What an optimal T2′ certificate looks like

Example 1: the molecule HOP (SMILES O=P), in 6-31G

The molecule HOP (SMILES O=P). Its nuclei are fixed at these points, in Å:
O 0.056 −0.985 0
P −0.114 0.46 0
H 1.263 0.977 0
We keep 12 electrons in 18 localized RHF/6-31G orbitals, and freeze 12 core electrons. Filled in Hartree–Fock: 1 = sp(O), 2 = p(O), 3 = σ(O–P), 4 = πz(O–P), 5 = sp(P), 6 = σ(P–H). Empty: 7 = σ*(O–P), 8 = πz*(O–P), 9 = σ*(P–H). Outer (empty, and beyond the valence shells): 10–13 = s, px, py, pz on O; 14–17 = s, px, py, pz on P; 18 = s on H.

H is the Hamiltonian in these orbitals, defined by its integrals rounded to doubles, and E₀ is its lowest singlet energy, in this finite basis and not the continuum. Energies are in millihartree, measured from the Hartree–Fock energy, rounded to −416.00261 hartree. Hartree–Fock means the solution that our iterations reach, which need not be the lowest. Bounds are proved, rounding errors included, and other numbers are only computed. The bounds are rounded outwards, and the windows between them come from the printed numbers. A solve can stop short of its optimum, usually by under 0.1 millihartree, so two solves of the same program can differ slightly.

A lower bound L comes from a semidefinite program that writes H − L as a sum of squares, plus terms that vanish at this electron number and spin. The P, Q and G conditions supply the squares O†O in which O is a sum of terms a_p a_q (P), of terms a†_p a†_q (Q), or of terms a†_p a_q and a constant (G). The T2′ condition supplies (C + u)†(C + u) + (C + v)(C + v)†, whose three-body parts cancel. Here C is a sum of cubic terms a†_p a_q a_r, and u and v are sums of single annihilators. We use the doublet part of T2′, in which C has spin ½ and is a sum of terms E_pq a_r, where E_pq = a†_p↑ a_q↑ + a†_p↓ a_q↓. The dual program minimizes the energy over one- and two-electron density matrices that give the vanishing terms a zero mean and no allowed square a negative one. No real state need have these relaxed density matrices. A square's mean is a quadratic form in its coefficients, so each condition says that this form's matrix has no negative eigenvalue. To write it, we normal-order the terms with respect to Hartree–Fock, and count distinct products of spin-orbital operators as orthonormal.

An upper bound comes from a trial state, for which we try two or more choices of orbitals and starting point, suggested by a rough solve with T2′, and keep the most promising. Apart from the bound, we compute the state's second-order perturbation correction, from a random sample of its terms if there are too many to sum. After the rough solve, each solve starts near the trial state's density matrices or from an earlier solution, so a relaxed value that hardly affects the lower bound can stay too close to the trial state's.

A selected-CI trial state of about 1 million determinants in localized orbitals gives E₀ ≤ −211.4, and second-order perturbation theory would lower its energy by 0.13. P, Q and G give E₀ ≥ −260.6, so the window between the bounds is 49.2 wide. Adding T2′ gives E₀ ≥ −213.2, a window of 1.8.

Where the energy is. The pair energy of two occupied orbitals is the mean of the terms of H that move an electron from each into the empty orbitals.
pair (a selection) | in the trial state | relaxed, with P, Q and G | relaxed, with T2′ too
1,1: sp(O), sp(O) | −10.4 | −15.1 | −10.5
1,2: sp(O), p(O) | −13.5 | −16.2 | −13.6
1,4: sp(O), πz(O–P) | −15.8 | −19.1 | −15.9
2,3: p(O), σ(O–P) | −14.9 | −17.6 | −15.0
2,4: p(O), πz(O–P) | −20.8 | −24.0 | −20.9
3,3: σ(O–P), σ(O–P) | −11.4 | −15.2 | −11.5
3,4: σ(O–P), πz(O–P) | −24.5 | −27.5 | −24.6
4,4: πz(O–P), πz(O–P) | −28.8 | −31.2 | −28.9
5,5: sp(P), sp(P) | −12.1 | −18.1 | −12.4
6,6: σ(P–H), σ(P–H) | −17.6 | −21.2 | −17.7

Where the slack is. The certificate isn't unique, since a conserved quantity such as N̂ times an annihilator can be moved between C and u and v. We move all of those out of C, which makes its coefficients traceless. A block's weight is the sum of its squared coefficients, its rank counts its orthogonal squares that weigh over 1 millihartree, and its slack is the mean of its squares in the trial state. The slacks add up to the window, apart from rounding. A spin multiplet of squares counts once in the rank, and in full in the weight. With T2′, the ranks can depend on how many squares our solver starts with, and need not be what the optimum requires. With P, Q and G alone:
block | rank | weight | slack
singlet P | 73 | 6200 | 4.34
triplet P | 54 | 14000 | 5.43
singlet Q | 17 | 2100 | 5.13
triplet Q | 5 | 520 | 1.18
singlet G | 79 | 17000 | 24.03
triplet G | 49 | 7300 | 8.99
With T2′:
block | rank | weight | slack
singlet P | 34 | 2400 | 0.02
triplet P | 23 | 1500 | 0.01
singlet Q | 4 | 370 | 0.05
triplet Q | 0 | under 1 | 0.00
singlet G | 11 | 1500 | 0.24
triplet G | 11 | 300 | 0.01
T2′ | 19 | 22000 | 1.42

Dressed annihilators. The Hartree–Fock state is annihilated by a_s if s is empty and by a†_s if s is filled. So call a_s the leading term of s, in u if s is empty and in v if it is filled. Let Z be the Gram matrix of the T2′ squares' coefficients, shared equally between the two spins, and let W be its block on the leading terms. Column s of Z W⁻¹ defines a square τ_s with the coefficient 1 on the leading term of s and 0 on the other leading terms. Here W is nearly singular, so in forming the τ_s we don't count the leading term of 8. With no repulsion, W could be f − μ on the empty orbitals and μ − f on the filled ones, for the Fock matrix f and a Fermi level μ. The table compares them, for the valence orbitals and one outer orbital of each type. It then gives, in thousandths, the trial state's mean of the leading term's square alone (n_s or 1 − n_s, for one spin), its mean of τ_s, and the mean of τ_s at the relaxed density matrices of P, Q and G, where a negative value is a violation. We start the solver with each W_ss near |f_ss − μ|. We stop it once the bound has settled, so a W_ss that hardly affects the bound can still be well off its optimal value.
orbital (a selection) | f_ss | W_ss | leading term alone | τ_s | τ_s, relaxed
1 sp(O) | −840 | 408 | 10.3 | 0.26 | −5.6
2 p(O) | −537 | 140 | 16.2 | 0.49 | 5.4
3 σ(O–P) | −1153 | 730 | 13.1 | 0.14 | −4.8
4 πz(O–P) | −517 | 208 | 48.1 | 0.63 | −15.4
5 sp(P) | −588 | 260 | 17.7 | 0.46 | −6.1
6 σ(P–H) | −632 | 303 | 16.8 | 0.22 | −2.6
7 σ*(O–P) | 376 | 300 | 16.8 | 0.24 | −6.8
8 πz*(O–P) | 45 | 12 | 49.3 | – | –
9 σ*(P–H) | 345 | 314 | 24.3 | 0.24 | −12.8
10 outer s(O) | 1608 | 1454 | 4.0 | 0.03 | −1.1
11 outer px(O) | 1223 | 1082 | 7.6 | 0.04 | −1.3
14 outer s(P) | 387 | 367 | 3.8 | 0.04 | −0.5
15 outer px(P) | 404 | 401 | 2.4 | 0.03 | −0.3
18 outer s(H) | 965 | 862 | 1.6 | 0.02 | 0.0

Off the diagonal:
orbitals (a selection) | f_st | W_st
1,3 (occupied) | −333 | 287
5,6 (occupied) | −147 | 135
3,5 (occupied) | −141 | 128
3,6 (occupied) | −89 | 77
9,18 (empty) | 303 | 245
7,10 (empty) | −244 | −205
7,16 (empty) | −206 | −159
7,12 (empty) | −154 | −106

Double excitations. If the state has the amplitude t on the excitation i↑ j↓ → a↑ b↓, then to first order τ_a needs the term −t E_bj a_i and τ_i the term t E_jb a_a, in order to vanish on it. First-order perturbation theory with the diagonal of f gives t = −(ai|bj)/Δ, where Δ = f_aa + f_bb − f_ii − f_jj. The trial state's counterpart is ⟨a†_a↑ a†_b↓ a_j↓ a_i↑⟩.
i,j → a,b (a selection) | (ai|bj) | Δ | first-order t | trial state | coefficient in τ_a | in τ_i
1,1 → 8,8: sp(O), sp(O) → πz*(O–P), πz*(O–P) | 47 | 1770 | −0.027 | −0.024 | – | −0.044
1,1 → 10,10: sp(O), sp(O) → outer s(O), outer s(O) | 87 | 4896 | −0.018 | −0.021 | 0.020 | −0.017
1,1 → 10,12: sp(O), sp(O) → outer s(O), outer py(O) | −70 | 4533 | 0.015 | 0.020 | −0.020 | 0.013
1,1 → 12,12: sp(O), sp(O) → outer py(O), outer py(O) | 76 | 4170 | −0.018 | −0.024 | 0.025 | −0.020
1,2 → 10,11: sp(O), p(O) → outer s(O), outer px(O) | 88 | 4208 | −0.021 | −0.022 | 0.022 | −0.014
2,2 → 9,9: p(O), p(O) → σ*(P–H), σ*(P–H) | 31 | 1764 | −0.018 | −0.023 | 0.025 | −0.027
2,2 → 11,11: p(O), p(O) → outer px(O), outer px(O) | 142 | 3520 | −0.040 | −0.044 | 0.045 | −0.028
2,4 → 11,13: p(O), πz(O–P) → outer px(O), outer pz(O) | 85 | 3489 | −0.024 | −0.022 | 0.025 | −0.013
2,6 → 9,9: p(O), σ(P–H) → σ*(P–H), σ*(P–H) | −16 | 1859 | 0.009 | 0.026 | −0.024 | 0.028
3,2 → 7,11: σ(O–P), p(O) → σ*(O–P), outer px(O) | −90 | 3289 | 0.027 | 0.025 | −0.023 | 0.027
3,3 → 7,7: σ(O–P), σ(O–P) → σ*(O–P), σ*(O–P) | 129 | 3058 | −0.042 | −0.046 | 0.042 | −0.052
3,4 → 7,8: σ(O–P), πz(O–P) → σ*(O–P), πz*(O–P) | 104 | 2091 | −0.050 | −0.048 | 0.046 | −0.059
4,2 → 8,9: πz(O–P), p(O) → πz*(O–P), σ*(P–H) | −51 | 1444 | 0.035 | 0.035 | – | 0.037
4,2 → 8,11: πz(O–P), p(O) → πz*(O–P), outer px(O) | −79 | 2322 | 0.034 | 0.025 | – | 0.027
4,4 → 8,8: πz(O–P), πz(O–P) → πz*(O–P), πz*(O–P) | 146 | 1124 | −0.130 | −0.161 | – | −0.167
4,4 → 13,13: πz(O–P), πz(O–P) → outer pz(O), outer pz(O) | 91 | 3458 | −0.026 | −0.021 | 0.030 | −0.018
5,5 → 7,7: sp(P), sp(P) → σ*(O–P), σ*(O–P) | 49 | 1928 | −0.025 | −0.038 | 0.046 | −0.047
5,5 → 8,8: sp(P), sp(P) → πz*(O–P), πz*(O–P) | 57 | 1266 | −0.045 | −0.062 | – | −0.093
5,5 → 9,9: sp(P), sp(P) → σ*(P–H), σ*(P–H) | 40 | 1866 | −0.021 | −0.032 | 0.034 | −0.039
5,5 → 14,14: sp(P), sp(P) → outer s(P), outer s(P) | 36 | 1950 | −0.018 | −0.024 | 0.026 | −0.017
5,6 → 9,9: sp(P), σ(P–H) → σ*(P–H), σ*(P–H) | −12 | 1910 | 0.006 | 0.027 | −0.026 | 0.028
6,6 → 9,9: σ(P–H), σ(P–H) → σ*(P–H), σ*(P–H) | 131 | 1954 | −0.067 | −0.101 | 0.086 | −0.107
6,6 → 18,18: σ(P–H), σ(P–H) → outer s(H), outer s(H) | 76 | 3194 | −0.024 | −0.026 | 0.023 | −0.009

Other terms. These are the largest coefficients of E_pq a_r in some of the τ_s. Before each we give the integral (sr|pq), to which its product with a†_s contributes.

τ_1, led by sp(O):
p,q,r | (sr|pq) | coefficient
1,1,1: sp(O), sp(O), sp(O) | 872 | −0.15
10,12,1: outer s(O), outer py(O), sp(O) | −117 | 0.13
12,12,1: outer py(O), outer py(O), sp(O) | 615 | −0.12
10,13,4: outer s(O), outer pz(O), πz(O–P) | 60 | −0.09
4,8,1: πz(O–P), πz*(O–P), sp(O) | 226 | −0.08
1,4,4: sp(O), πz(O–P), πz(O–P) | 69 | −0.08
10,10,1: outer s(O), outer s(O), sp(O) | 576 | −0.08
7,12,1: σ*(O–P), outer py(O), sp(O) | −74 | −0.07

τ_3, led by σ(O–P):
p,q,r | (sr|pq) | coefficient
5,5,7: sp(P), sp(P), σ*(O–P) | −52 | 0.07
1,1,7: sp(O), sp(O), σ*(O–P) | 152 | −0.07
1,1,1: sp(O), sp(O), sp(O) | 14 | 0.07
2,2,7: p(O), p(O), σ*(O–P) | 164 | −0.07
8,4,7: πz*(O–P), πz(O–P), σ*(O–P) | 104 | −0.06
4,8,7: πz(O–P), πz*(O–P), σ*(O–P) | 104 | −0.06
12,12,7: outer py(O), outer py(O), σ*(O–P) | 121 | −0.06
11,11,7: outer px(O), outer px(O), σ*(O–P) | 129 | −0.06

How the squares rebuild H. The term a†_s↑ a†_p↓ a_q↓ a_r↑ has the coefficient (sr|pq) in H. The T2′ squares supply it through products of a cubic term with a single operator from u or v, which can carry any of the four indices, and through products of two cubic terms. Up to rounding, the parts in each row add up to the integral.
integral (a selection) | value | single s | single r | single p | single q | two cubic terms | P | Q and G
(1,2|1,2) | 107 | 18 | 6 | 18 | 6 | 1 | 0 | 58
(1,2|10,11) | 76 | 27 | 10 | 7 | 21 | 10 | 0 | 0
(1,4|1,8) | 55 | 21 | −1 | 24 | 1 | 5 | 0 | 5
(1,4|10,13) | 60 | 32 | 6 | −1 | 15 | 7 | 0 | 0
(2,3|2,3) | 74 | 5 | 14 | 5 | 14 | 5 | 0 | 30
(2,11|2,11) | 142 | 4 | 50 | 4 | 50 | −3 | 1 | 34
(3,7|8,13) | −73 | −20 | −12 | 0 | −22 | −5 | 0 | −14
(4,5|8,5) | −34 | 1 | −13 | 0 | −18 | −4 | 0 | −1
(4,8|4,8) | 146 | 37 | 3 | 37 | 3 | 43 | 1 | 21
(6,18|9,18) | −76 | −10 | −27 | 0 | −20 | 2 | −20 | 0
(8,13|8,13) | 79 | 0 | 30 | 0 | 30 | 2 | 7 | 10
(9,18|9,18) | 86 | 1 | 3 | 1 | 3 | 3 | 74 | 0

Example 2: phosphine oxide with its O–P bond stretched to 1.70 Å, in 6-31G

The definitions and methods carry over from above, with every symbol now referring to this example.

Phosphine oxide (H₃OP, SMILES O=[PH3]), with its O–P bond stretched from 1.45 to 1.70 Å. Its nuclei are fixed at these points, in Å:
O 0 1.245 0
P 0 −0.455 0
H3 0.627 −1.047 1.086
H4 −1.254 −1.047 0
H5 0.627 −1.047 −1.086
We keep 14 electrons in 22 delocalized RHF/6-31G orbitals, and freeze 12 core electrons. They are named by their main parts. Filled in Hartree–Fock: 1 = s(O) + σ(O–P), 2 = s(O) − σ(P–H3) − σ(P–H4) − σ(P–H5), 3 = σ(P–H3) − σ(P–H4) + σ(P–H5), 4 = σ(P–H3) − σ(P–H5), 5 = s(O) − σ(O–P), 6 = px(O), 7 = pz(O). Empty: 8 = σ*(O–P), 9 = σ*(P–H3) − σ*(P–H4) + σ*(P–H5), 10 = σ*(P–H3) − σ*(P–H5), 11 = σ*(O–P) + σ*(P–H3) + σ*(P–H4) + σ*(P–H5). Outer (empty, and beyond the valence shells): 12–15 = s, px, py, pz on O; 16–19 = s, px, py, pz on P; 20 = s on H3; 21 = s on H4; 22 = s on H5.

Energies are in millihartree, measured from the Hartree–Fock energy, rounded to −417.15272 hartree.

A selected-CI trial state of about 1 million determinants in localized orbitals gives E₀ ≤ −225.7, and second-order perturbation theory would lower its energy by 1.0. P, Q and G give E₀ ≥ −287.3, so the window between the bounds is 61.6 wide. Adding T2′ gives E₀ ≥ −228.9, a window of 3.2.

Where the energy is.
pair (a selection) | in the trial state | relaxed, with P, Q and G | relaxed, with T2′ too
1,7 | −10.1 | −13.0 | −10.2
4,4 | −9.8 | −12.6 | −10.0
5,5 | −18.8 | −21.3 | −19.0
5,7 | −21.0 | −24.5 | −21.4
6,7 | −18.9 | −20.7 | −19.2
7,7 | −11.5 | −13.8 | −11.7

Where the slack is. With P, Q and G alone:
block | rank | weight | slack
singlet P | 115 | 9000 | 4.99
triplet P | 79 | 17000 | 5.43
singlet Q | 21 | 2200 | 5.59
triplet Q | 5 | 530 | 1.26
singlet G | 108 | 21000 | 31.85
triplet G | 68 | 10000 | 12.31
With T2′:
block | rank | weight | slack
singlet P | 50 | 4800 | 0.06
triplet P | 37 | 2900 | 0.01
singlet Q | 4 | 420 | 0.06
triplet Q | 0 | under 1 | 0.00
singlet G | 14 | 1800 | 0.38
triplet G | 11 | 420 | 0.01
T2′ | 23 | 27000 | 2.53

Dressed annihilators.
orbital (a selection) | f_ss | W_ss | leading term alone | τ_s | τ_s, relaxed
1 | −1214 | 819 | 7.0 | 0.13 | −4.7
2 | −920 | 621 | 9.4 | 0.18 | −7.0
3 | −617 | 364 | 15.0 | 0.25 | −9.5
4 | −617 | 364 | 15.0 | 0.25 | −9.5
5 | −486 | 235 | 32.0 | 0.50 | −11.2
6 | −407 | 118 | 24.1 | 0.73 | −3.7
7 | −407 | 118 | 24.2 | 0.72 | −3.7
8 | 293 | 139 | 31.2 | 0.59 | −8.6
9 | 350 | 242 | 22.8 | 0.49 | −12.3
10 | 350 | 242 | 22.8 | 0.49 | −12.3
11 | 379 | 258 | 12.9 | 0.29 | −4.4
12 | 1612 | 1397 | 5.0 | 0.06 | −1.3
13 | 1315 | 1083 | 7.7 | 0.06 | −1.4
16 | 472 | 390 | 1.5 | 0.06 | −0.4
17 | 395 | 314 | 2.9 | 0.10 | −0.5
20 | 948 | 792 | 1.5 | 0.05 | 0.1

Off the diagonal:
orbitals (a selection) | f_st | W_st
9,21 (empty) | −254 | −209
10,22 (empty) | −220 | −181
11,21 (empty) | 183 | 151
8,14 (empty) | 180 | 108

Double excitations.
i,j → a,b (a selection) | (ai|bj) | Δ | first-order t | trial state | coefficient in τ_a | in τ_i
1,1 → 8,8 | 86 | 3014 | −0.029 | −0.028 | 0.021 | −0.036
1,5 → 8,8 | −37 | 2286 | 0.016 | 0.021 | −0.012 | 0.016
2,2 → 11,11 | 62 | 2598 | −0.024 | −0.030 | 0.024 | −0.030
2,3 → 8,9 | 34 | 2180 | −0.016 | −0.020 | 0.018 | −0.022
2,5 → 11,11 | −30 | 2164 | 0.014 | 0.020 | −0.020 | 0.020
3,2 → 9,11 | −31 | 2266 | 0.014 | 0.018 | −0.014 | 0.018
4,3 → 9,10 | 25 | 1934 | −0.013 | −0.021 | 0.017 | −0.021
4,4 → 10,10 | 80 | 1934 | −0.041 | −0.054 | 0.045 | −0.054
4,4 → 11,11 | 44 | 1992 | −0.022 | −0.028 | 0.026 | −0.026
5,5 → 8,8 | 118 | 1558 | −0.076 | −0.087 | 0.094 | −0.101
5,5 → 8,11 | 30 | 1644 | −0.018 | −0.022 | 0.027 | −0.024
5,6 → 8,13 | 63 | 2501 | −0.025 | −0.019 | 0.022 | −0.023
5,7 → 8,10 | 51 | 1536 | −0.033 | −0.043 | 0.037 | −0.044
6,1 → 13,12 | 84 | 4548 | −0.018 | −0.019 | 0.020 | −0.014
6,6 → 8,8 | 23 | 1400 | −0.016 | −0.022 | 0.023 | −0.032
6,6 → 13,13 | 134 | 3444 | −0.039 | −0.040 | 0.045 | −0.025
7,6 → 10,9 | 31 | 1514 | −0.020 | −0.027 | 0.031 | −0.031
7,6 → 15,13 | 104 | 3444 | −0.030 | −0.028 | 0.032 | −0.020
7,7 → 10,10 | 43 | 1514 | −0.028 | −0.040 | 0.043 | −0.043
7,7 → 10,15 | 49 | 2479 | −0.020 | −0.023 | 0.020 | −0.021

Other terms.

τ_8:
p,q,r | (sr|pq) | coefficient
1,1,5 | −132 | −0.14
12,12,5 | −114 | −0.13
14,14,5 | −148 | −0.12
1,5,1 | −30 | −0.12
1,5,5 | −60 | −0.11
15,15,5 | −131 | −0.10
13,13,5 | −131 | −0.10
6,6,5 | −137 | −0.10

τ_10:
p,q,r | (sr|pq) | coefficient
12,12,7 | −84 | −0.11
1,1,7 | −104 | −0.11
4,4,10 | 399 | 0.11
7,7,7 | −109 | −0.10
13,13,7 | −92 | −0.09
22,22,7 | 42 | 0.09
20,20,7 | 42 | 0.09
6,6,7 | −98 | −0.09

How the squares rebuild H.
integral (a selection) | value | single s | single r | single p | single q | two cubic terms | P | Q and G
(1,5|1,5) | 98 | 30 | 5 | 30 | 5 | 0 | 0 | 26
(1,5|12,14) | 70 | 38 | 8 | 0 | 9 | 13 | 0 | 1
(1,7|1,7) | 112 | 30 | 6 | 30 | 6 | 2 | 0 | 39
(5,8|5,8) | 118 | 25 | 13 | 25 | 13 | 21 | 2 | 19
(7,15|7,15) | 134 | 3 | 49 | 3 | 49 | −3 | 2 | 30
(7,15|8,14) | −82 | −3 | −31 | 1 | −29 | −1 | 0 | −19
(8,14|8,14) | 93 | 0 | 33 | 0 | 33 | 0 | 14 | 12
(12,15|12,15) | 81 | 2 | 18 | 2 | 18 | 17 | 23 | 0

Example 3: phosphine oxide with its P–H5 bond stretched to 1.85 Å, in 6-311G

The definitions and methods carry over from above, with every symbol now referring to this example.

Phosphine oxide (H₃OP, SMILES O=[PH3]), with its P–H5 bond stretched from 1.39 to 1.85 Å. Its nuclei are fixed at these points, in Å:
O −0.014 1.082 0
P 0.026 −0.37 0
H3 0.67 −0.945 1.086
H4 0.67 −0.945 −1.086
H5 −1.624 −1.206 0
We keep 14 electrons in 37 delocalized RHF/6-311G orbitals, and freeze 12 core electrons. They are named by their main parts. Filled in Hartree–Fock: 1 = sp(O) + σ(O–P), 2 = sp(O) − σ(P–H3) − σ(P–H4) − σ(P–H5), 3 = pz(O) + σ(P–H3) − σ(P–H4), 4 = sp(O) + p(O) + σ(P–H3) + σ(P–H4) − σ(P–H5), 5 = sp(O) − p(O) − σ(O–P) + σ(P–H5), 6 = pz(O), 7 = p(O) + σ(P–H5). Empty: 8 = σ*(P–H5), 9 = σ*(P–H3) + σ*(P–H4), 10 = σ*(P–H3) − σ*(P–H4), 11 = σ*(O–P). Outer (empty, and beyond the valence shells): 12–19 = s, s, px, py, pz, px, py, pz on O; 20–31 = s, s, s, px, py, pz, px, py, pz, px, py, pz on P; 32–33 = s, s on H3; 34–35 = s, s on H4; 36–37 = s, s on H5.

Energies are in millihartree, measured from the Hartree–Fock energy, rounded to −417.15019 hartree.

A selected-CI trial state of about 1 million determinants in natural orbitals gives E₀ ≤ −247.6, and second-order perturbation theory would lower its energy by 3.3. P, Q and G give E₀ ≥ −317.8, so the window between the bounds is 70.2 wide. Adding T2′ gives E₀ ≥ −252.6, a window of 5.0.

Where the energy is.
pair (a selection) | in the trial state | relaxed, with P, Q and G | relaxed, with T2′ too
1,6 | −9.9 | −12.7 | −10.1
2,3 | −8.4 | −12.3 | −8.8
4,5 | −11.6 | −13.5 | −11.9
4,7 | −11.6 | −14.2 | −11.8
5,5 | −11.7 | −15.1 | −11.9
5,6 | −17.4 | −20.5 | −17.8
5,7 | −16.0 | −18.5 | −16.3
6,6 | −11.9 | −14.6 | −12.1
6,7 | −15.0 | −17.3 | −15.4
7,7 | −20.3 | −23.7 | −20.6

Where the slack is. With P, Q and G alone:
block | rank | weight | slack
singlet P | 477 | 200000 | 7.24
triplet P | 353 | 270000 | 6.78
singlet Q | 21 | 2100 | 5.81
triplet Q | 7 | 590 | 1.33
singlet G | 318 | 320000 | 35.98
triplet G | 229 | 310000 | 12.99
With T2′:
block | rank | weight | slack
singlet P | 152 | 16000 | 0.10
triplet P | 141 | 18000 | 0.01
singlet Q | 4 | 360 | 0.06
triplet Q | 0 | under 1 | 0.00
singlet G | 84 | 3800 | 0.33
triplet G | 85 | 2800 | 0.01
T2′ | 42 | 610000 | 4.38

Dressed annihilators.
orbital (a selection) | f_ss | W_ss | leading term alone | τ_s | τ_s, relaxed
1 | −1347 | 915 | 6.9 | 0.16 | −4.6
2 | −878 | 546 | 10.5 | 0.29 | −8.7
3 | −647 | 346 | 13.4 | 0.34 | −8.8
4 | −583 | 279 | 19.6 | 0.55 | −10.9
5 | −544 | 231 | 20.1 | 0.53 | −8.6
6 | −441 | 135 | 21.9 | 0.69 | −3.9
7 | −405 | 132 | 44.3 | 0.94 | −9.1
8 | 156 | 100 | 49.9 | 1.14 | −15.2
9 | 369 | 278 | 18.4 | 0.42 | −10.1
10 | 379 | 293 | 19.7 | 0.43 | −12.6
11 | 413 | 285 | 13.4 | 0.38 | −5.5
12 | 2580 | 2403 | 4.5 | 0.08 | −1.5
14 | 1401 | 1248 | 5.2 | 0.09 | −0.9
20 | 25466 | 25169 | 1.4 | 0.07 | −0.3
23 | 457 | 429 | 1.7 | 0.10 | 0.0
32 | 436 | 421 | 1.1 | 0.08 | 0.2

Off the diagonal:
orbitals (a selection) | f_st | W_st
21,22 (empty) | 65134 | 64667
20,21 (empty) | −46600 | −46199
20,22 (empty) | −36087 | −35747
12,13 (empty) | 7392 | 7346

Double excitations.
i,j → a,b (a selection) | (ai|bj) | Δ | first-order t | trial state | coefficient in τ_a | in τ_i
1,1 → 11,11 | 83 | 3520 | −0.024 | −0.023 | 0.017 | −0.026
2,2 → 9,9 | 60 | 2494 | −0.024 | −0.030 | 0.023 | −0.031
3,3 → 9,9 | 50 | 2032 | −0.025 | −0.031 | 0.027 | −0.030
3,3 → 10,10 | 72 | 2052 | −0.035 | −0.044 | 0.040 | −0.046
4,4 → 8,8 | 65 | 1478 | −0.044 | −0.048 | 0.039 | −0.067
4,7 → 8,8 | −29 | 1300 | 0.022 | 0.047 | −0.042 | 0.041
5,5 → 11,11 | 59 | 1914 | −0.031 | −0.032 | 0.037 | −0.040
6,3 → 9,9 | −34 | 1826 | 0.019 | 0.028 | −0.027 | 0.028
6,6 → 9,9 | 31 | 1620 | −0.019 | −0.028 | 0.028 | −0.027
6,6 → 10,10 | 67 | 1640 | −0.041 | −0.050 | 0.052 | −0.054
6,6 → 16,16 | 67 | 3684 | −0.018 | −0.026 | 0.028 | −0.016
6,7 → 10,9 | 34 | 1594 | −0.021 | −0.026 | 0.029 | −0.029
7,5 → 8,8 | 30 | 1261 | −0.024 | −0.038 | 0.035 | −0.044
7,7 → 8,8 | 99 | 1122 | −0.088 | −0.144 | 0.145 | −0.149

Other terms.

τ_3:
p,q,r | (sr|pq) | coefficient
19,19,6 | 247 | −0.09
35,35,6 | −100 | 0.08
35,35,2 | 130 | −0.08
33,33,6 | −100 | 0.08
33,33,2 | −130 | 0.08
35,35,3 | 387 | −0.07
33,33,3 | 387 | −0.07
33,33,9 | −110 | 0.07

τ_6:
p,q,r | (sr|pq) | coefficient
19,19,6 | 748 | −0.24
35,35,3 | −100 | 0.14
33,33,3 | −100 | 0.14
35,35,10 | 78 | −0.14
33,33,10 | 78 | −0.13
16,16,6 | 444 | −0.13
19,19,10 | −211 | 0.13
35,35,2 | −81 | 0.12

τ_7:
p,q,r | (sr|pq) | coefficient
37,37,8 | −195 | 0.29
36,36,8 | −65 | 0.22
17,17,7 | 592 | −0.20
37,37,4 | −140 | 0.17
8,8,8 | −60 | 0.16
7,8,8 | 99 | −0.15
7,4,8 | 87 | −0.14
17,17,8 | 178 | −0.14

How the squares rebuild H.
integral (a selection) | value | single s | single r | single p | single q | two cubic terms | P | Q and G
(1,6|12,16) | 54 | 18 | 7 | 6 | 14 | 9 | 0 | 0
(2,22|20,22) | 97 | 3 | 34 | 0 | 52 | 2 | 4 | 1
(2,22|21,22) | −106 | −3 | −31 | 0 | −61 | −3 | −5 | −3
(3,6|3,6) | 106 | 24 | 6 | 24 | 6 | 30 | 1 | 16
(3,6|10,6) | −77 | −6 | −7 | −26 | −10 | −23 | 0 | −4
(4,7|4,7) | 131 | 35 | 6 | 35 | 6 | 37 | 1 | 13
(4,7|8,7) | 87 | 7 | 18 | 14 | 22 | 23 | 1 | 3
(4,7|11,12) | 48 | 15 | 2 | −3 | 10 | 22 | 0 | 2
(6,19|6,19) | 116 | 1 | 50 | 1 | 50 | 3 | 2 | 9
(7,8|7,8) | 99 | 21 | 15 | 21 | 15 | 18 | 5 | 4
(20,22|21,22) | −876 | −227 | −172 | −246 | −217 | −21 | 8 | −1
(21,22|21,22) | 1155 | 377 | 177 | 377 | 177 | 17 | 20 | 11